Delsarte–Yudin and Cohn–Woo three-point bounds for 97 particles on the sphere S¹² with the Gaussian core exp(−4r²)

N = 97 classical particles lie on the unit sphere in ℝ¹³, and r is the chord between two. The energy E sums exp(−4r²) over all 4656 pairs, and E₀ is its minimum.

Bounds are rounded outwards (lower ones down, upper ones up). The percentages that pairs and triples leave or close come from the printed bounds.

With t = x·y = 1 − r²/2, a pair has f(t) = exp(8t − 8). The zonal polynomials of S¹² are P₁ = t, P₂ = (13t² − 1)/12, P₃ = (5t³ − t)/4, P₄ = (85t⁴ − 30t² + 1)/56, … By the addition theorem, each structure factor S_k = 1 + (2/97) Σ_pairs P_k(t) is a sum of squares. For h = Σ c_k P_k,
E = 4704.5 c₀ − 48.5 h(1) + Σ_pairs (f − h) + 48.5 Σ_(k≥1) c_k S_k,
so E₀ ≥ 4704.5 c₀ − 48.5 h(1) if h ≤ f and c₁, c₂, … ≥ 0.

Where should h touch f? The uniform moments are ⟨t^j⟩ = 0, 1/13, 0, 1/65, … If S₁ to S_m vanished, a particle's 96 partners would have Σ t^j = 97⟨t^j⟩ − 1 = −1, 84/13, −1, 32/65, … up to j = m. Rule m, the Gauss or Radau quadrature for these sums, puts w partners at each root t of a polynomial. As f's derivatives are nonnegative, its Hermite interpolant there is an h ≤ f. Each has c_k ≥ 0, and proves E₀ ≥ 48.5 Σ w f. The last column is the rule's own 1 + Σ w P_(m+1)(t), which no real configuration can make negative. All entries are calculated from the unrounded t and w.
m | polynomial | t (w) | f(t) | lower bound | S_(m+1)
1 | 96t + 1 | −0.010 (96) | 0.0003086 | 1.43 | −7.0
2 | (t + 1)(1235t − 71) | −1 (6.16), 0.057 (89.84) | 1.125×10⁻⁷, 0.0005314 | 2.31 | −6.4
3 | 1079t² + 156t − 71 | −0.339 (36.86), 0.194 (59.14) | 2.231×10⁻⁵, 0.001586 | 4.590 | 0.12
At m = 4 the rule needs w = −0.13 at t = −1. Rule 3 has S₅ = 1.6, S₆ = 1.4, S₇ = 0.70, S₈ = 0.85, S₉ = 1.1, and nothing negative up to k = 16, so by duality those degrees add nothing.

For an explicit h of degree 3, round the nodes to −0.3, −0.3, 0.2, 0.2 (doubled where h is tangent). Calculated unrounded and shown to 6 decimals, f's divided differences are
order 0: 0.00003, 0.00003, 0.001662, 0.001662
order 1: 0.000243, 0.003262, 0.013292
order 2: 0.006038, 0.02006
order 3: 0.028046
h = 0.00003 + 0.000243(t + 0.3) + 0.006038(t + 0.3)² + 0.028046(t + 0.3)²(t − 0.2)
= 0.000142 + 0.003025t + 0.017256t² + 0.028046t³
= 0.001469 + 0.008634 P₁ + 0.015928 P₂ + 0.022437 P₃.
Here f − h = (t + 0.3)²(t − 0.2)² f⁽⁴⁾(ξ)/24 ≥ 0, h(1) = 0.048468 and E₀ ≥ 4.56.

Could real particles follow rule 3? Call its shells A, B. The polynomials ℓ_a = Σ ℓ_ak P_k that are 1 on shell a and 0 on the others are 0.3644 − 1.8761 P₁, 0.6356 + 1.8761 P₁. Sums of their products would be uniform averages, so a pair in shell c, at t, would carry 97 Σ ℓ_ak ℓ_bk P_k(t)/n_k − ℓ_a(1)δ_bc − ℓ_b(1)δ_ac triangles with the other sides a and b, where n_k = 1, 13 counts harmonics. The table uses the unrounded t and ℓ.
ab on c | Gram determinant | count
AA on A | 0.578 | 7.004
AB on A | 0.777 | 28.852
BB on A | 0.784 | 30.292
AA on B | 0.777 | 17.98
AB on B | 0.784 | 18.877
BB on B | 0.901 | 39.267
The counts aren't all integers. About one particle, each of its B partners would see others at azimuthal cosines −0.391 (×18.877), 0.163 (×39.267), so (from the unrounded values) their structure factors on S¹¹ would start 0, 0, 0.05, 0.65, 1.63, 1.15.

For three distinct particles x, y, z let u = x·y, v = x·z, p = y·z − uv and q = (1 − u²)(1 − v²). The zonal polynomials of the azimuths about x become Q₀ = 1, Q₁ = p, Q₂ = (12p² − q)/11, Q₃ = (14p³ − 3pq)/11, Q₄ = (224p⁴ − 84p²q + 3q²)/143, Q₅ = (288p⁵ − 160p³q + 15pq²)/143, … Averaged over triples, M_k[i, j] = 95⟨u^i v^j Q_k⟩ + ⟨u^(i+j) (1 − u²)^k⟩ is positive semidefinite, by the same addition theorem, and the Gram determinant requires q ≥ p². A semidefinite program adds this up to total degree D, and interval arithmetic verifies its bound.
D | moments | nearest shells t (w) with w > 0.06, uncertified | lower bound | seconds
6 | 22 | −0.34 (36.9), 0.19 (59.1) | no gain | 0.2
8 | 40 | −0.34 (36.9), 0.19 (59.1) | no gain | 0.4
10 | 66 | −0.34 (36.9), 0.19 (59.1) | no gain | 0.8
12 | 101 | −0.34 (36.9), 0.19 (59.1) | no gain | 1.8

The best of 637 numerical descents has, numerically, 97 inequivalent sites, with t from −0.561 to 0.329. Its verified energy gives 4.590 ≤ E₀ ≤ 5.037. Pairs alone leave 8.9% of the upper bound. Triples close 0% of that at D = 6, 0% at D = 8, 0% at D = 10 and 0% at D = 12, leaving 8.9%.